Diffusion coefficient of an exclusion process whose hops depend on four neighbours

Each site of an infinite chain is empty (0) or holds a particle (1). Strings of adjacent sites change at these rates:
001000 ⇌ 000100: 2 both ways
001001 ⇌ 000101: 2 both ways
001011 ⇌ 000111: 5 both ways
011010 ⇌ 010110: 1 both ways
101000 ⇌ 100100: 2 both ways
101001 ⇌ 100101: 2 both ways
101011 ⇌ 100111: 5 both ways
111000 ⇌ 110100: 5 both ways
111001 ⇌ 110101: 5 both ways
In equilibrium the sites are independent, and 0, 1 have probabilities 3/4, 1/4. Particles are conserved, so there is no gap: if nothing else is conserved, hydrodynamics predicts that a wave of small wave number k relaxes at the rate Dk². Bound the Green–Kubo coefficient D.

Bounds are rounded outwards (lower ones down, upper ones up). Percentages come from the printed bounds, and the one after “at least” is rounded down.

The density is 1/4, and the particle number's variance per site is χ = 3/16. By the Varadhan–Spohn formula, Dχ is the infimum of ΣPc(d + δG)². The sum is over the forward moves, of probability P, rate c and particle displacement d, and δG is the change in any weighted count G of local patterns. G = 0 gives Dχ ≤ (243/4096)(2) + (81/4096)(2) + (27/4096)(5) + (27/4096) + (81/4096)(2) + (27/4096)(2) + (9/4096)(5) + (27/4096)(5) + (9/4096)(5) = 1251/4096, so D ≤ 417/256.

Upper bounds. Let N count a pattern, with * for any site. Scaling one count optimally removes b²/A, where b = ΣPc·d·δG and A = ΣPc·δG². For G = N(1*111) − N(111*1), the flux Pc, in units of 1/524288, splits by (d, δG) as (1, −1): 19845, (1, 0): 136449, (1, 1): 3807, (1, 2): 27. The distinct gains from a pattern of up to 5 sites that contains no 0, alone or less its mirror image:
G | b | A | D ≤
N(1*11) | −189/8192 | 0.06345 | 1.585
N(1**11) | −621/65536 | 0.05184 | 1.620
N(1*111) | −999/65536 | 0.02287 | 1.575
N(1*11) − N(11*1) | −189/4096 | 0.1277 | 1.540
N(1**11) − N(11**1) | −621/32768 | 0.08368 | 1.607
N(1*111) − N(111*1) | −999/32768 | 0.04532 | 1.520
Together, N(1*111) − N(111*1), N(1*11) − N(11*1) and N(1**11) − N(11**1) have A = [[0.04532,0.04305,0.02961], [0.04305,0.1277,−567/65536], [0.02961,−567/65536,0.08368]] and b = (−999/32768, −189/4096, −621/32768). The weights −A⁻¹b = (0.348, 0.253, 0.129) remove b·A⁻¹b, and give D ≤ 1.498.

Lower bounds. Take other reversible rates a, of either sign, on the same moves, such that forward minus backward rates in a window equal h(window less its last site) − h(window less its first). Then ΣPa·δG = 0 for every G, and Cauchy–Schwarz gives Dχ ≥ (ΣPad)²/Σ(Pa²/c).

Optimizing over all patterns, or all such rates, within a window:
sites | independent choices of a | D ≥ | D ≤ | seconds
2 | – | – | 1.629 | <0.01
3 | – | – | 1.629 | <0.01
4 | – | – | 1.540 | <0.01
5 | – | – | 1.498 | 0.01
6 | 0 | none | 1.492 | 0.02
7 | – | – | 1.476 | 0.09
8 | 0 | none | 1.467 | 0.4
10 | 3 | 0.2301 | – | 0.9

So 0.2301 ≤ D ≤ 1.467, a width of 84% of the upper bound. The uncorrelated estimate G = 0 is too high by at least 11%. With the same rates at other densities (a on 8 sites, G on 7):
density | bound from G = 0 | D ≥ | D ≤
1/28 | 1.874 | none | 1.872
1/10 | 1.719 | none | 1.700
1/2 | 1.813 | none | 1.274
3/4 | 1.567 | none | 1.040